Densest packings on the honeycomb lattice that avoid given separations

The infinite honeycomb lattice consists of the integer points (x, y) with x − y not divisible by 3, with metric R² = x² + xy + y². Each site has an occupation n = 0 or 1. Pairs fall into symmetry classes, and no two particles may form a pair of an excluded class.

class | R² | example | pairs per site
3 | 4 | (−1,0) to (1,0) | 3/2
4 | 7 | (−2,0) to (0,1) | 3
5 | 9 | (−2,0) to (1,0) | 3
6 | 12 | (−2,0) to (0,2) | 3
9 | 19 | (−2,0) to (1,2) | 3

Bound the greatest density θ of this hard-core gas, over all configurations, when the excluded classes are {3, 5}, {3, 4, 5}, {3, 4, 5, 6} or {3, 4, 5, 6, 9}.

An inequality that holds in every state of a small cluster can be averaged over all the cluster's symmetry images. That makes it a linear constraint on θ = ⟨n⟩ in any configuration, periodic or not. Below, a, b, c, … are the values on a cluster's sites, in order, and brackets give the classes of their pairs.

Excluding {3, 5}.
On the pair a (−1,0), b (1,0) [excluded], ⟨(1−a)(1−b)⟩ = 1 − 2θ ≥ 0. Hence θ ≤ 1/2.
On the equilateral triangle a (0,1), b (3,1), c (0,4) [all pairs excluded], only one particle fits, so 1 − 3θ ≥ 0. Hence θ ≤ 1/3.
With particles only where x − y ≡ 1, 2 mod 9 (6-site cell), θ = 1/3 is attained.

Excluding {3, 4, 5}.
On a (0,−2), b (2,−2), c (3,−2), d (0,−1), e (1,−1), f (3,−1), g (−2,0), k (−1,0), l (1,0), m (2,0), o (−1,1), p (0,1), r (2,1), s (3,1), t (−2,2), u (0,2), v (1,2), w (−2,3), β (−1,3), γ (1,3), add these lines, whose means follow the arrows:
  −(e + m + o + u) − 2(b + f + t + β) − 3(a + g + s + γ) − 6(l + p) → −36θ
  4lp − (ad + gk + rs + vγ) → 0, in a further class 1, with R² = 1
  2(ae + go + ms + uγ) + bl + ep + fl + lo + lu + mp + pt + pβ − 2(ce + cm + do + ek + mv + ow + ru + uw) → 0, in a further class 2, with R² = 3
  at + bg + fγ + sβ − (bu + eβ + fo + mt) → 0, in a further class 6, with R² = 12
Over 828 allowed states the least sum is −8, so 2 − 9θ ≥ 0. Hence θ ≤ 2/9.
With particles only at (1,−1), (1,0), (2,0), (0,1), with periods (3,3), (−3,6) (18-site 3×3 cell), θ = 2/9 is attained.

Excluding {3, 4, 5, 6}.
On a cluster of 20 sites, optimized weights (not listed), checked on all 436 allowed states, give 1 − 5θ ≥ 0. Hence θ ≤ 1/5.
With particles only where 10x − y ≡ 1, 2, 7, 8, 13, 17, 52, 56 mod 60 (40-site cell), θ = 1/5 is attained.

Excluding {3, 4, 5, 6, 9}.
On a (1,−3), b (2,−3), c (0,−2), d (2,−2), e (0,−1), f (1,−1), g (3,−1), k (4,−1), l (2,0), m (4,0), o (−1,1), p (0,1), r (2,1), s (3,1), t (−2,2), u (0,2), v (−2,3), w (−1,3), add:
  2(a + m + v) − (d + e + g + o + r + u) − 2(b + c + f + k + l + p + s + t + w) → −18θ
  bd + ce + gk + ot + rs + uw − (ab + ac + km + ms + tv + vw) → 0, in class 1
  bc + bf + cf + de + fl + fp + gr + kl + ks + lp + ls + ou + pt + pw + tw − (dg + eo + ru) − 2(ad + ae + gm + mr + ov + uv) → 0, in class 2
  bo + cg + ds + ew + ku + rt − (al + ap + fm + fv + lv + mp) → 0, in a further class 7, with R² = 13
  bs + bt + ck + cw + kw + st − (ar + au + dv + em + gv + mo) → 0, in a further class 10, with R² = 21
  bw + cs + kt − (am + av + mv) → 0, in a further class 12, with R² = 27
Over 257 allowed states the least sum is −3, so 1 − 6θ ≥ 0. Hence θ ≤ 1/6.
With particles only at (1,0), (−1,1), (0,1), (0,2), with periods (6,0), (0,6) (24-site 2√3×2√3 cell), θ = 1/6 is attained.

excluded classes | sites in the largest cluster that the bound uses | upper bound | packing's density | gap relative to that density
{3, 5} | 3 | 1/3 | 1/3 | 0
{3, 4, 5} | 20 | 2/9 | 2/9 | 0
{3, 4, 5, 6} | 20 | 1/5 | 1/5 | 0
{3, 4, 5, 6, 9} | 18 | 1/6 | 1/6 | 0